Relaxation rate of a birth–death process with mate-limited reproduction

A count n = 0, 1, 2, … rises by one at rate b(n) = 8 + n²/(n + 5) (inflow + mate-limited reproduction) and falls by one at rate d(n) = 0.5n(n + 2) (recombination with an excess partner). Bound the generator's gap Δ, with no cut-off on n.

Bounds are rounded outwards (lower ones down, upper ones up), and the constant B in Hardy's inequality is rounded up. Percentages come from the printed bounds.

For any observable f, the differences f(n+1) − f(n) decay under a tridiagonal matrix whose row n is −d(n), a(n) = b(n) + d(n+1), −b(n+1). Constants drop out, so its lowest level is Δ. A positive trial vector with successive ratios v(n) gives Chen's Barta-type bound Δ ≥ inf κ(n), κ = a(n) − d(n)/v(n−1) − b(n+1)v(n).
With v = 1, κ = (2n³ + 23n² + 71n + 80)/[2(n + 5)(n + 6)], and runs 4/3, 44/21, 165/56, 277/72, 43/9, 63/11, …. Its least value is at n = 0, so Δ ≥ 4/3.

From π(n+1)/π(n) = b(n)/d(n+1), the equilibrium π runs 0.0209, 0.1114, 0.2274, 0.2598, 0.1976, 0.1104, 0.0483, 0.0173, 0.0052, …, with median 3. Hardy's inequality gives Δ ≥ 1/(4B), where B is the largest product of a tail's probability and the resistance Σ1/(πb) between it and the median. From the unrounded π, the largest on each side are 0.1322 × 1.613 for n ≤ 1 and 0.1830 × 0.9394 for n ≥ 5. So Δ ≥ 1/(4 × 0.214) ≥ 1.16.

To force κ ≥ x, take p(n) = b(n+1)v(n) from the pivots p(n) = a(n) − x − b(n)d(n)/p(n−1):
n | b | d | a | p at x = 3.65, rounded down | at 3.66, up
0 | 8 | 0 | 9.5 | 5.85 | 5.84
1 | 49/6 | 1.5 | 73/6 | 6.422 | 6.41
2 | 60/7 | 4 | 225/14 | 7.082 | 7.063
3 | 9.125 | 7.5 | 21.125 | 7.811 | 7.776
4 | 88/9 | 12 | 491/18 | 8.606 | 8.529
5 | 10.5 | 17.5 | 34.5 | 9.498 | 9.296
6 | 124/11 | 24 | 941/22 | 10.63 | 10.01
7 | 145/12 | 31.5 | 625/12 | 12.62 | 10.4
8 | 168/13 | 40 | 1623/26 | 17.81 | 9.059
9 | 193/14 | 49.5 | 1033/14 | – | −5.201
As p(8) ≥ b(9), continue with v = 1. Then κ(9 + j) − 3.65 ≥ (20j³ + 697j² + 7593j + 25070)/[20(j + 14)(j + 15)] ≥ 0, so Δ ≥ 3.65. The pivot −5.201 shows that a finite block has a level at or below 3.66, so Δ ≤ 3.66.

The same two tests, with x optimized:
pivots kept | tail v | Δ ≥ | Δ ≤ | width over the best upper bound | seconds
2 | 1 | 1.96 | 7.09 | 140% | 0.1
4 | 1 | 3.05 | 4.77 | 47% | 0.1
6 | 1 | 3.558 | 3.90 | 9.4% | 0.1
7 | 1 | 3.627 | 3.748 | 3.3% | 0.1
9 | 1 | 3.6553 | 3.6650 | 0.27% | 0.1
11 | 1 | 3.65707 | 3.65752 | 0.012% | 0.1
13 | 1 | 3.65713 | 3.65716 | <0.001% | 0.1

So 3.65713 ≤ Δ ≤ 3.65716, a width of under 0.001% of the upper bound. Hardy reaches 32% of that bound, and v = 1 reaches 36%. The test function n has ⟨b⟩/Var n ≈ 9.33/2.39, about 1.07 times that bound (uncertified).